Error bounds on the occupation of 11σ in KrF⁺

KrF⁺ has a bond of 1.74 Å, with z pointing from Kr to F. Ĥ is the Coulomb Hamiltonian of 10 electrons (34 more are frozen) in 8 orbitals: 4π⁴ 10σ² 5π⁴ of Hartree–Fock (RHF) in cc-pVTZ, and the span of their 3 most occupied MP2 natural virtuals. Its rounded integrals define a finite-basis problem, not the continuum one. Energies are in mEh, with totals counted from E(RHF) = −2850.958 Eh. The Fock levels are 4π −1054 (84% on F), 10σ −1020 (53% on F), 5π −877 (84% on Kr), 11σ −195 (53% on Kr) and 6π 712. Percentages are uncertified weights of orbitals on atoms and, below, of vectors in excitations i → a of the RHF determinant (only the largest are listed).

ψ is the lowest of 326 ¹A₁ states (in C₂v), and A is the occupation of 11σ, the number of electrons in that orbital. Operators are projected on these states. Enclose ⟨A⟩ in ψ from the means E, a and standard deviations σ, Δ of Ĥ, A in trial states φ: configuration interaction truncated by excitation rank. A sharp floor under the second level may be used. Bounds are rounded outwards. Widths are taken from the printed bounds; other table entries, intermediate steps and diagnostics use unrounded values.

As an exception, ratios quoted in the text come from the printed numbers. Bounds on sin θ are rounded up, and the worst-case cos θ down.

The one-electron matrix of A has the rounded eigenvalues 0 (×7), 1. Filling the unrounded ones from either end with 5 pairs gives A₋ = 0 ≤ A ≤ A₊ = 2. The determinant is an eigenstate of A, with Δ = 0, and its σ² = 486² is 25% 4π² → 6π², 25% 4π 10σ → 11σ 6π and 19% 10σ 5π → 11σ 6π. The second ¹A₁ level (47% 4π 5π → 11σ²), rounded down, is β = 382. A verified Cholesky factorization of Ĥ − β plus a rank-one term proves that only ψ lies below it (this step needs the whole matrix, and is not timed below).

Write ψ = φ cos θ + χ sin θ, with χ ⊥ φ. Any admixture of levels above β adds to the spread of φ's energy, so (Temple, Eckart) tan θ ≤ σ/(β − E), which for CISD is 139.0/(382 + 93.8): at worst, sin θ = 0.2805 and cos θ = 0.9598. If B ⪰ 0 has mean b in φ, Cauchy–Schwarz gives ⟨B⟩ ≥ ⟨ψ|B|φ⟩²/b ≥ (b cos θ − Δ sin θ)²/b for a positive bracket (Weinhold). Here a = 0.062 and Δ = 0.3281. For B = A the bracket is 0.062×0.9598 − 0.3281×0.2805 = −0.033, which adds nothing to A₋. For B = 2 − A the bracket is 1.938×0.9598 − 0.3281×0.2805 = 1.768, so ⟨A⟩ ≤ 2 − 1.768²/1.938 ≈ 0.39.

The same steps for each trial state, with the milliseconds taken to find it, give:
φ | dimension | ms | E | σ | a | Δ | sin θ ≤ | lower | upper
RHF | 1 | <0.1 | 0.0 | 486 | 0.000 | 0 | 0.787 | A₋ | 1.24
CISD | 43 | 0.6 | −93.8 | 139 | 0.062 | 0.328 | 0.281 | A₋ | 0.39
CISDT | 127 | 2 | −94.8 | 117 | 0.062 | 0.329 | 0.238 | A₋ | 0.33
CISDTQ | 249 | 5 | −97.9 | 25.5 | 0.067 | 0.342 | 0.0530 | 0.035 | 0.109
CISDTQ5 | 308 | 8 | −97.9 | 8.01 | 0.067 | 0.342 | 0.0167 | 0.056 | 0.080

The width at CISDTQ5 is 36% of 0.0675, the distance from RHF's 0 to the uncertified true 0.0675.

Diagonalization (uncertified) gives E₀ = −97.96 and ⟨A⟩ = 0.0675, and locates the slack. For some of the trial states, the table compares the bound on sin θ that an exact E₀ would allow with the true value, and then shows what the error χ is made of and how much it changes ⟨A⟩:
φ | E − E₀ | Eckart's √((E − E₀)/(β − E₀)) | true sin θ | χ | cosine of χ and (A − a)φ | linear term, sin 2θ ⟨χ, Aφ⟩ | ⟨A⟩ − a
CISD | 4.1 | 0.093 | 0.032 | 70% quadruples | 0.20 | 0.0042 | 0.0059
CISDT | 3.1 | 0.081 | 0.028 | 90% quadruples | 0.21 | 0.0038 | 0.0052
CISDTQ | 0.10 | 0.015 | 0.0041 | 86% 5-fold excitations | 0.036 | 0.00010 | 0.00013
CISDTQ5 | 0.0097 | 0.0045 | 0.0012 | 98% 6-fold excitations | 0.022 | 1.9×10⁻⁵ | 2.1×10⁻⁵

At CISDT, the bound on sin θ is 8.5 times the truth: it allows for an error only 480 above E₀, while the root-mean-square excitation is 4130. For CISDT, (A − a)φ is 96% doubles and χ mainly quadruples, and taking the two as parallel overstates the linear term 4.8-fold.

With CISDTQ5's sin θ ≤ 0.0167, other observables are bounded too:
observable | range | RHF | a | Δ | lower | upper
spatial extent, Σr² over the 10 active electrons, about the centre of nuclear charge (in a₀²) | [54.6, 78.1] | 63.96 | 63.95 | 2.34 | 63.87 | 64.04
dipole moment μ_z, Σqz over all charges q, about the centre of nuclear charge (in D) | [−30.9, 20.3] | −1.45 | −1.49 | 5.26 | −1.67 | −1.30

Varying Kr–F, with new orbitals, CISDTQ5 gives:
Kr–F | β − E | σ | sin θ ≤ | range | a | Δ | lower | upper
1.50 Å | 787 | 6.30 | 0.00801 | [0, 2] | 0.0311 | 0.222 | 0.0276 | 0.0348
1.74 Å | 480 | 8.01 | 0.0167 | [0, 2] | 0.067 | 0.342 | 0.056 | 0.080
2.00 Å | 244 | 9.65 | 0.0396 | [0, 2] | 0.151 | 0.515 | 0.113 | 0.195
2.30 Å | 110 | 11.0 | 0.1000 | [0, 2] | 0.31 | 0.705 | 0.18 | 0.47
2.80 Å | 32 | 11.1 | 0.329 | [0, 2] | 0.62 | 0.859 | 0.15 | 1.25

So ⟨A⟩ rises at each step up to 2.00 Å.